Testing a bound from the variance for a quartic single well

(a) A particle on the line has H = −d²/dx² + V with V = x⁴/5 + x/2 (ħ²/2m = 1). E₀ is its lowest energy. The state ψ = φ = e^(−(x + 1/2)²/2) has mean energy η and variance σ². Let C = η − σ. Prove or refute the claim E₀ ≥ C.
(b) A particle on the line has H = −d²/dx² + V with V = x⁴ + x/2 (ħ²/2m = 1). The state ψ = φ = e^(−3x²/4) has mean energy η and variance σ². The rest is as in (a).

Bounds are rounded outwards (lower ones down, upper ones up), and in the proof C is rounded towards E₀. Gaps and percentages come from the rounded numbers as printed.

(a) For ψ = φ = e^(−(x + 1/2)²/2), (H − 1)ψ = (x⁴/5 − x² − x/2 − 1/4)φ. Averaging over the normalized φ², x is Gaussian with mean −1/2 and variance 1/2, so ⟨x⟩ = −1/2, ⟨x²⟩ = 3/4, ⟨x³⟩ = −7/8, ⟨x⁴⟩ = 25/16, ⟨x⁵⟩ = −81/32, ⟨x⁶⟩ = 331/64 and ⟨x⁸⟩ = 5937/256. Then
  (ψ, (H − 1)ψ) = ⟨x⁴/5 − x² − x/2 − 1/4⟩ = 5/16 − 3/4 + 1/4 − 1/4 = −7/16
  ‖(H − 1)ψ‖² = ⟨x⁸/25 − 2x⁶/5 − x⁵/5 + 9x⁴/10 + x³ + 3x²/4 + x/4 + 1/16⟩ = 5937/6400 − 331/160 + 81/160 + 45/32 − 7/8 + 9/16 − 1/8 + 1/16 = 2537/6400
so η = 1 − 7/16 = 9/16 and σ² = 2537/6400 − (7/16)² = 41/200. So C = 9/16 − √(41/200) = 9/16 − √82/20 < 0.110. Some point of the spectrum lies within σ of η, but it need not be the lowest.

For real W(x), integrating ‖ψ′ + Wψ‖² by parts gives H = A†A + U, with A = d/dx + W and U = V + W′ − W². As A†A ≥ 0, E₀ ≥ inf U, and a number lies under U if the difference can be written with no negative term. With W = bx + a, U = x⁴/5 − b²x² + (1/2 − 2ab)x + b − a², and inf U is largest near a = 0.379 and b = 0.660. For W = 2x/3 + 1/3,
  W′ = 2/3 and W² = 4x²/9 + 4x/9 + 1/9
  U = x⁴/5 − 4x²/9 + x/18 + 5/9
  U − 1/5 = x⁴/5 − 4x²/9 + x/18 + 16/45 = (1/5)(x² − 7/6)² + (1/45)(x + 5/4)² + 7/144 ≥ 0
so E₀ ≥ 1/5 = 0.2. That exceeds C, so the claim is true here. From above, E₀ ≤ η.

So 0.200 ≤ E₀ ≤ 0.563, a gap of 43% of the zero-point energy (0.846). Numerically (uncertified) E₀ ≈ 0.5256. On the same scale the lower bound misses it by 38%, and the upper by 4.4%. C ≈ 0.1097 lies below the numerical E₀ by 49% of that scale. The next level is near 2.21, against η ≈ 0.563.

(b) For ψ = φ = e^(−3x²/4), (H − 1)ψ = (x⁴ − 9x²/4 + x/2 + 1/2)φ. Averaging over the normalized φ², x is Gaussian with mean 0 and variance 1/3, so ⟨x⟩ = 0, ⟨x²⟩ = 1/3, ⟨x³⟩ = 0, ⟨x⁴⟩ = 1/3, ⟨x⁵⟩ = 0, ⟨x⁶⟩ = 5/9 and ⟨x⁸⟩ = 35/27. Then
  (ψ, (H − 1)ψ) = ⟨x⁴ − 9x²/4 + x/2 + 1/2⟩ = 1/3 − 3/4 + 1/2 = 1/12
  ‖(H − 1)ψ‖² = ⟨x⁸ − 9x⁶/2 + x⁵ + 97x⁴/16 − 9x³/4 − 2x² + x/2 + 1/4⟩ = 35/27 − 5/2 + 97/48 − 2/3 + 1/4 = 173/432
so η = 1 + 1/12 = 13/12 and σ² = 173/432 − (1/12)² = 85/216. So C = 13/12 − √(85/216) = 13/12 − √510/36 < 0.457.

With W = bx + a, U = x⁴ − b²x² + (1/2 − 2ab)x + b − a², and inf U is largest near a = 0.241 and b = 1.04. For W = x + 1/4,
  W′ = 1 and W² = x² + x/2 + 1/16
  U = x⁴ − x² + 15/16
  U − 11/16 = x⁴ − x² + 1/4 = (x² − 1/2)² ≥ 0
so E₀ ≥ 11/16 > 0.687. That exceeds C, so the claim is true here. From above, E₀ ≤ η.

So 0.687 ≤ E₀ ≤ 1.084, a gap of 33% of the zero-point energy (1.22). Numerically (uncertified) E₀ ≈ 1.0275. On the same scale the lower bound misses it by 28%, and the upper by 4.6%. C ≈ 0.4560 lies below the numerical E₀ by 47% of that scale. The next level is near 3.80, against η ≈ 1.08.